Raising a 2-RDM bound without knowing the answer: 7 electrons in 6 orbitals of the radical [CH2]C(O)F

The radical C₂H₄FO (SMILES [CH2]C(O)F, with its heavy atoms numbered from the left). Bond lengths in Å: C1–C2 1.47; C2–O 1.37. We keep 7 electrons in 6 localized ROHF/6-31G orbitals of the doublet, and freeze the other 26. Filled in the mean field: 1 = σ(C2–O), 2 = σ(C1–C2), 3 = p(O). Half filled: 4 = p(C1). Empty: 5 = σ*(C2–O), 6 = σ*(C1–C2).

H = Σ h_pq E_pq + ½ Σ (pq|rs)(E_pq E_rs − δ_qr E_ps), where E_pq = a_p†a_q + b_p†b_q, and a and b annihilate up and down electrons. Our bounds are for this finite model, defined by these rounded integrals, with h_pq = h_qp, (pq|rs) = (qp|rs) = (rs|pq) and all others zero. Repulsion integrals under 10 were replaced by their mean field. All energies are in millihartree.
h11 = −4107, h22 = −3376, h33 = −3303, h44 = −2259, h55 = −2870, h66 = −2348, h12 = −130, h13 = −33, h14 = −28, h15 = 189, h16 = 31, h23 = −68, h25 = −116, h26 = 189, h34 = 39, h36 = −12, h45 = 46, h46 = 2, h56 = 112
(11|11) = 822, (11|22) = 397, (11|33) = 636, (11|44) = 256, (11|55) = 709, (11|66) = 405, (22|22) = 724, (22|33) = 288, (22|44) = 474, (22|55) = 438, (22|66) = 649, (33|33) = 752, (33|44) = 215, (33|55) = 557, (33|66) = 293, (44|44) = 541, (44|55) = 272, (44|66) = 466, (55|55) = 679, (55|66) = 447, (66|66) = 630
(12|12) = 11, (13|13) = 57, (15|15) = 182, (16|16) = 14, (24|24) = 38, (25|25) = 22, (26|26) = 153, (35|35) = 25, (46|46) = 27, (56|56) = 27
(11|12) = 13, (11|14) = 11, (11|15) = −86, (11|23) = 15, (11|25) = 37, (11|26) = −92, (11|34) = −11, (11|36) = 15, (11|45) = −12, (11|56) = −16, (22|12) = 10, (22|13) = 15, (22|15) = 88, (22|16) = −25, (22|26) = −11, (22|36) = −21, (22|56) = −11, (33|14) = 10, (33|15) = −164, (33|16) = 12, (33|25) = 27, (33|26) = −44, (33|34) = −20, (33|36) = 40, (33|45) = −11, (33|56) = −15, (44|13) = 10, (44|15) = 33, (44|16) = −17, (44|23) = −10, (44|26) = 97, (44|36) = −17, (44|45) = 10, (44|56) = −11, (55|12) = 10, (55|15) = −23, (55|23) = 10, (55|25) = 23, (55|26) = −109, (55|36) = 10, (66|15) = 89, (66|16) = −18, (66|36) = −20
(12|15) = 11, (12|16) = −10, (12|25) = 14, (12|26) = −11, (12|56) = −14, (13|35) = −29, (13|56) = −11, (15|26) = −38, (15|36) = −23, (15|56) = 10, (16|25) = −12, (16|56) = 16, (24|46) = 28, (25|56) = −21

We want a good lower bound on the energy E of the lowest doublet, and will compare with a trial state only at the end. The variational 2-RDM (two-electron reduced density matrix) lower bound, or bootstrap, is a semidefinite program. Its unknowns are the one- and two-body moments (expectation values), and it minimizes ⟨H⟩ under conditions that the true state meets. The moments that it finds, the minimizer, need not be those of any state. They can be taken real, and averaged over spin rotations. For an open shell, averaging over rotations makes the program smaller but the bound weaker. We start with the sum rules ⟨N⟩ = 7, ⟨E_pq N⟩ = 7⟨E_pq⟩ and ⟨S²⟩ = ¾, and with ⟨O†O⟩ ≥ 0 for every O that removes two electrons (the P condition), adds two (Q) or moves one (G). At each step we try further conditions, going on to larger ones, up to a limit, if none gains much. We shortlist them by their results, and from that list keep the cheapest that gains at least half as much as the best.

For orbital 1, say, α1 = a1†a1, β1 = b1†b1, α1′ = 1 − α1, n1 = E11, m1 = 2 − n1, q1 = n1 − 1, S1 is its spin, and z1, s1 and d1 project on zero, single and double occupation. Numbers are computed in floating point unless they are called proved. Proved bounds are rounded outwards. Unproved energies and gains can be off by 1 in their last digit, as we round them so that they add up. Working uses the printed numbers, an expectation value given without working uses the unrounded moments, and a 0 may be a small number rounded.

Step 1. P, Q and G give −14566.738. We show a few of the moments, rounded, in units of 10⁻⁴.
moment | meaning | minimizer
n6 | electrons in σ*(C1–C2) | 159
m2 | holes in σ(C1–C2) | 159
n5 | electrons in σ*(C2–O) | 156
m2n6 | holes in σ(C1–C2) times electrons in σ*(C1–C2) | 312
m1n5 | holes in σ(C2–O) times electrons in σ*(C2–O) | 285
m2n5 | holes in σ(C1–C2) times electrons in σ*(C2–O) | 59
S4·S5 | spin correlation of p(C1) and σ*(C2–O) | −30
S1·S4 | spin correlation of σ(C2–O) and p(C1) | 24
S1·S5 | spin correlation of σ(C2–O) and σ*(C2–O) | −10
E51² | a pair from σ(C2–O) to σ*(C2–O) | −1603
E62² | a pair from σ(C1–C2) to σ*(C1–C2) | −1590
E51E62 | electrons from σ(C2–O) to σ*(C2–O) and from σ(C1–C2) to σ*(C1–C2) | 592

Erdahl's T1 condition is ⟨O†O + OO†⟩ ≥ 0 for any sum O of products of three annihilators. The three-body terms cancel. T2 is like T1, but for products of a creator followed by two annihilators. The negative eigenvalues of the whole T1 matrix, over spin orbitals, add up to −354 in those units, with most weight on products of the orbitals 246 (26%), 145 (14%), 256 (11%) and 126 (7%). Those of T2 add up to −1715, led by 6†46 (7%), 2†24 (7%), 2†26 (6%) and 6†26 (6%).

To find the numbered tests, we scan thousands of simple inequalities at the minimizer, and pick a few that it breaks, favouring short ones with a large estimated gain.

(1) An odd number of electrons in σ(C2–O) leaves a net spin. With Y = m1 − 1 and T = S1 + 2 S5, Y + 2Tz is odd, so its square is at least 1, and averaging over rotations gives 3Y² + 4T² ≥ 3.
⟨Y²⟩ = ⟨1 − m1 + 2 z1⟩ = 10000 − 150 + 2(66) = 9982
⟨T²⟩ = ⟨¾ s1 + 3 s5 + 4 S1·S5⟩ = ¾(19) + 3(10) + 4(−10) = 4.25
⟨3Y² + 4T² − 3⟩ = 3(9982) + 4(4.25) − 30000 = −37, which is impossible.

(2) An orbital that is empty or doubly occupied acts as a spin ½ (Anderson's pseudospin), which adding a pair flips. W = ¼[(n4 − 1)(n6 − 1) − (E46² + E64²)] is a product of the pseudospins of p(C1) and σ*(C1–C2). It is ¼ or −¾ if neither is singly occupied, and otherwise 0. So W ≤ ¼(1 − s4).
⟨¼(1 − s4) − W⟩ = ⟨¼ + ¼ q4 − ¼ s4 − ¼ q4n6 + ½ E64²⟩ = 2500 + ¼(11) − ¼(9988) − ¼(3) + ½(−21) = −5.5, which is impossible.

(3) This tests the amplitude for moving an electron from σ(C1–C2) to σ*(C1–C2) with the T2 operators u = a4†a2a6, v = b4†a2b2 and w = b4†a6b6, writing (u,v) for ⟨u†v + vu†⟩.
(u,u) = ⟨α2α4′α6 + α2′α4α6′⟩ = ⟨¼ m2 + ¼ n6 + ¼ m2q4 − ¼ m2n6 − ¼ q4n6 − ⅓ S2·S4 + ⅓ S2·S6 − ⅓ S4·S6⟩ = ¼(159) + ¼(159) + ¼(5) − ¼(312) − ¼(3) − ⅓(3) + ⅓(1) − ⅓(4) = 0
(v,v) = ⟨α2β2β4′ + α2′β2′β4⟩ = ⟨½ − ½ m2 − ½ q4 + z2 + ½ m2q4⟩ = 5000 − ½(159) − ½(11) + 78 + ½(5) = 4995.5
(w,w) = ⟨β4′α6β6 + β4α6′β6′⟩ = ⟨½ + ½ q4 − ½ n6 + d6 − ½ q4n6⟩ = 5000 + ½(11) − ½(159) + 77 − ½(3) = 5001.5
(u,v) = ⟨a6†b4†b2a4⟩ = ⟨⅙ E62 + ⅙ E62q4 + ⅓ E42E64⟩ = ⅙(24) + ⅙(−7) + ⅓(−825) ≈ −272
(u,w) = ⟨−a4†b6†b4a2⟩ = ⟨−⅙ E62 − ⅙ E62q4 − ⅓ E42E64⟩ = −⅙(24) − ⅙(−7) − ⅓(−825) ≈ 272
(v,w) = ⟨a6†b6†b2a2⟩ = ⟨½ E62²⟩ = ½(−1590) = −795
For O = 20u + v − w, (O,O) = 400(0) + 4995.5 + 5001.5 + 40(−272) − 40(272) − 2(−795) = −10173, which is impossible.

Braces limit O to some orbitals. Three sets in braces give the orbitals for each of O's three factors. Doublet or quartet limits O to that spin. We can ask that a few orbitals have a positive reduced density matrix, with only the electron numbers and spins that the other orbitals can complete. Its higher moments are new unknowns, shared with any other condition on those orbitals.
A condition's cost is its number of Lagrange multipliers: one for an equation or inequality, and r(r + 1)/2 for each spin block with r rows, which makes 2034 for P, Q and G. Its least eigenvalue is that of its matrix at the current minimizer, in the moments' units, with a row for each distinct product of operators. Its gain is the rise in the bound when we add it and solve again. A density matrix has a row for each allowed state. Higher moments are chosen to make the least eigenvalue as large as possible, even where kept conditions share them.
To search for good orbitals for a type of condition, we estimate the gains of many choices, solve with up to three of the most promising, and list the best. Other candidates may just take the orbitals of a numbered test. In all we solve with 16 conditions, and list 9.
condition | cost | least eigenvalue | gain
(2) alone | 1 | – | 0.021
(3) alone | 1 | – | 0.478
(1) alone | 1 | – | 0.054
density matrix of {1,5} | 15 | −0.39 | 0.055
T1 on {2,4,6} | 37 | −42 | 1.133
quartet T2 on {2,4,6} | 45 | −13 | 0.364
density matrix of {2,4,6} | 104 | −4.3 | 1.240
T2 on {2,6}†{2,4}{4,6} | 126 | −53 | 1.171
T1 on {5,6}{1,2,5}{1,2,6} | 181 | −10 | 0.772
We keep T1 on {2,4,6}, and the bound rises to −14565.605.

Step 2. The unit is now 10⁻⁵. From here on we mostly pick moments that have changed a lot, or that a test below depends on.
moment | meaning | last minimizer | minimizer
n5 | electrons in σ*(C2–O) | 1565 | 1541
S2·S4 | spin correlation of σ(C1–C2) and p(C1) | 34 | −116
S2·S5 | spin correlation of σ(C1–C2) and σ*(C2–O) | 34 | 65
S4·S5 | spin correlation of p(C1) and σ*(C2–O) | −299 | −89
E61E53 | electrons from σ(C2–O) to σ*(C1–C2) and from p(O) to σ*(C2–O) | −2536 | −3101

The negative eigenvalues of T1 add up to −2476, led by 145 (18%), 256 (15%), 246 (12%) and 125 (7%). Those of T2 add up to −12442, led by 1†26 (5%), 1†14 (5%), 4†15 (4%) and 5†15 (4%).

(4) An odd number of electrons in p(C1) leaves a net spin. With Y = q4 and T = 2 S1 − S4 + 2 S5, Y + 2Tz is odd, so 3Y² + 4T² ≥ 3.
⟨Y²⟩ = ⟨1 − s4⟩ = 100000 − 99932 = 68
⟨T²⟩ = ⟨3 s1 + ¾ s4 + 3 s5 − 4 S1·S4 + 8 S1·S5 − 4 S4·S5⟩ = 3(165) + ¾(99932) + 3(95) − 4(242) + 8(−87) − 4(−89) = 74421
⟨3Y² + 4T² − 3⟩ = 3(68) + 4(74421) − 300000 = −2112, which is impossible.

(5) W = S1·S5 − S2·S5 vanishes unless σ*(C2–O) has an unpaired electron. If only orbital 1 has one too, W ≥ −¾, and if only 2 has, W ≥ −¼. If both have, W is 0 in the quartet and ±½√3 in the doublets. So, rounding down, W ≥ −⅞ s5.
⟨⅞ s5 + S1·S5 − S2·S5⟩ = ⅞(95) + (−87) − 65 ≈ −69, which is impossible.

We solve with 24 conditions, and list 12. From a long list like this one we also drop some at random, but never the best of all.
condition | cost | least eigenvalue | gain
(5) alone | 1 | – | 0.033
T1 on {2,5,6} | 37 | −60 | 0.094
(4) for every choice of orbitals | 60 | – | 0.049
density matrix of {1,2,5} | 104 | −7.1 | 0.175
density matrix of {1,4,5} | 104 | −27 | 0.102
quartet T2 on {5,6}†{5,6}{1,2,4,6} | 105 | −70 | 0.249
quartet T2 on {1,2,5,6} | 300 | −87 | 0.407
density matrices of {1,2,5}, {1,2,6} and {2,5,6} | 312 | −7.4 | 0.443
T1 on {5,6}{1,2,3,5}{1,2,3,6} | 573 | −99 | 0.783
T2 on {1,5,6}†{2,5}{1,2,6} | 681 | −90 | 0.434
quartet T2 on {1,3,5,6}†{1,2,5,6}{2,3,5,6} | 820 | −91 | 0.377
T1 on {1,2,3,5,6} | 875 | −115 | 0.928
We keep T1 on {5,6}{1,2,3,5}{1,2,3,6}, and the bound rises to −14564.822.

Step 3. The unit is now 10⁻⁴.
moment | meaning | last minimizer | minimizer
m1 | holes in σ(C2–O) | 149 | 144
S1·S4 | spin correlation of σ(C2–O) and p(C1) | 24 | 12
S1·S5 | spin correlation of σ(C2–O) and σ*(C2–O) | −9 | −8
S4·S5 | spin correlation of p(C1) and σ*(C2–O) | −9 | 8
E62 | an electron from σ(C1–C2) to σ*(C1–C2) | 30 | 34

The negative eigenvalues of T1 add up to −147, led by 145 (25%), 246 (16%), 256 (9%) and 126 (6%). Those of T2 add up to −714, led by 4†26 (6%), 6†46 (5%), 2†24 (4%) and 1†14 (4%).

(6) The spin of σ(C2–O) can't pair fully with σ(C1–C2) and σ*(C2–O) at once. They have spin j ≤ 1, and its product with a spin ½ is at least −(j + 1)/2. So S1·(S2 + S5) ≥ −s1.
⟨s1 + S1·S2 + S1·S5⟩ = 14 + (−9) + (−8) = −3, which is impossible.

T2′ extends T2 by letting each of its two squares add its own single annihilators, on any of the same orbitals, to O.
We solve with 19 conditions, and list 12.
condition | cost | least eigenvalue | gain
density matrix of {1,2,5} | 104 | −0.13 | 0.049
T2 on {1,4,5}†{1,4}{1,4,5} | 345 | −16 | 0.080
density matrices of {1,2,5}, {1,4,5}, {2,4,6} and {3,4,6} | 416 | −1.5 | 0.224
quartet T2 on {1,2,5,6}†{1,4,5,6}{2,4,5,6} | 820 | −6.6 | 0.191
T1 on {1,2,4,5,6} | 875 | −18 | 0.214
T1 on {1,2,3,5,6} | 875 | −3.1 | 0.145
quartet T2 on {1,2,4,5,6} | 1275 | −7.8 | 0.240
density matrices of {1,2,5,6} and {1,3,4,5} | 1692 | −0.47 | 0.447
all of T1 | 2695 | −19 | 0.464
quartet T2 on {1,2,3,5,6}†{1,3,4,5,6}{2,3,4,5,6} | 2850 | −8.4 | 0.294
quartet T2 on {1,2,3,5,6}†{1,2,4,5,6}{2,3,4,5,6} | 2850 | −8.4 | 0.294
T2′ on {1,2,5,6} | 2928 | −3.5 | 0.188
We keep quartet T2 on {1,2,4,5,6}, and the bound rises to −14564.582.

Step 4.
moment | meaning | last minimizer | minimizer
S1·S4 | spin correlation of σ(C2–O) and p(C1) | 12 | 15
S2·S3 | spin correlation of σ(C1–C2) and p(O) | 0 | −4
S4·S5 | spin correlation of p(C1) and σ*(C2–O) | 8 | −1
E65 | an electron from σ*(C2–O) to σ*(C1–C2) | 1 | 0
E61E53 | electrons from σ(C2–O) to σ*(C1–C2) and from p(O) to σ*(C2–O) | −255 | −240

The negative eigenvalues of T1 add up to −85, led by 145 (29%), 246 (11%), 256 (9%) and 144 (7%).

(7) The spin of p(C1) can couple to σ(C2–O) only while that holds one electron, and S1·S4 is −¾ in a singlet and ¼ in a triplet. So S1·S4 ≤ ¼ s1.
⟨¼ s1 − S1·S4⟩ = ¼(16) − 15 = −11, which is impossible.

The Brillouin conditions are ⟨[H, E_pq]⟩ = 0, which holds in any eigenstate.
We solve with 7 conditions, and list 6.
condition | cost | least eigenvalue | gain
(7) alone | 1 | – | 0.008
density matrix of {1,4} | 15 | −5.5 | 0.008
Brillouin conditions | 15 | – | 0.009
density matrix of {2,3,4,6} | 846 | −0.17 | 0.254
density matrices of {1,2,5,6} and {2,3,4,6} | 1692 | −0.17 | 0.390
all of T1 | 2695 | −14 | 0.310
We keep the density matrix of {2,3,4,6}, and the bound rises to −14564.328.

Step 5.
moment | meaning | last minimizer | minimizer
S1·S4 | spin correlation of σ(C2–O) and p(C1) | 15 | 5
S2·S3 | spin correlation of σ(C1–C2) and p(O) | −4 | 0
S3·S6 | spin correlation of p(O) and σ*(C1–C2) | −9 | −3
E51² | a pair from σ(C2–O) to σ*(C2–O) | −1587 | −1590
E61E52 | electrons from σ(C2–O) to σ*(C1–C2) and from σ(C1–C2) to σ*(C2–O) | 65 | 86

The negative eigenvalues of T1 add up to −46, led by 145 (18%), 246 (12%), 256 (11%) and 144 (11%). Those of T2 add up to −221, led by 1†14 (5%), 4†15 (4%), 2†24 (4%) and 5†15 (4%).

We solve with 8 conditions, and list 6.
condition | cost | least eigenvalue | gain
density matrix of {1,2,5,6} | 846 | −0.06 | 0.136
density matrices of {1,2,5,6} and {2,3,4,6} | 1692 | −0.06 | 0.136
all of T1 | 2695 | −7.5 | 0.162
quartet T2 | 4095 | −2.4 | 0.049
T2 on {1,2,5,6}†{2,4,6}{1,2,4,5,6} | 4236 | −6.7 | 0.064
T2′ on {1,2,3,5,6}†{1,2,3,6}{1,2,5,6} | 9150 | −3.8 | 0.225
We keep the density matrix of {1,2,5,6}, and the bound rises to −14564.192.

We stop here, as the conditions' gains have become small next to their total so far.

How much is still missing? The bound has risen by 2.546, while the sum of T2's negative eigenvalues, in units of 10⁻⁴, has gone from −1715 to −127. But that sum can't see what T2 itself misses, so a small one doesn't mean a small gap. To know, we need an upper bound.
A configuration lists the number of electrons in each orbital. The upper bound comes from a trial state, here the lowest doublet eigenvector, at −14563.888. Its main configurations, with their weights rounded down, are 222100 98.4%, 022120 0.62%, 202102 0.57%, 212101 0.17%, 112111 0.06%, 121111 0.03%. So the gap was 2.850 and is now 0.304, with 89% of it closed.

These five additions cost 3577. Leaving out each addition in turn would lose 0.000, 0.032, 0.054, 0.236 and 0.136. So T1 on {2,4,6} could now be dropped. For comparison, P, Q and G would leave 0.470 with all of T1 at a cost of 2695, or 0.009 with all of T2′ at a cost of 30201.

For the member of the multiplet with Sz = S, which S₊ annihilates, instead of the average over rotations, P, Q and G alone would cost 5772 and leave an energy gap of 1.266.

For the conditions that we kept, the Lagrange multipliers write H as a constant plus terms with nonnegative expectation values (a sum-of-squares certificate, too long to print). Rounding them and the trial state, checking in exact arithmetic and rounding the result outwards proves −14564.192 ≤ E ≤ −14563.888.
Evaluating the certificate in the trial state shows where the remaining gap is, rounded so as to add up: 0.006 in P, 0.021 in Q, 0.107 in G, 0.016 in T1 on {5,6}{1,2,3,5}{1,2,3,6}, 0.021 in quartet T2 on {1,2,4,5,6}, 0.092 in the density matrix of {2,3,4,6} and 0.041 in the density matrix of {1,2,5,6}. The other condition has under 0.001.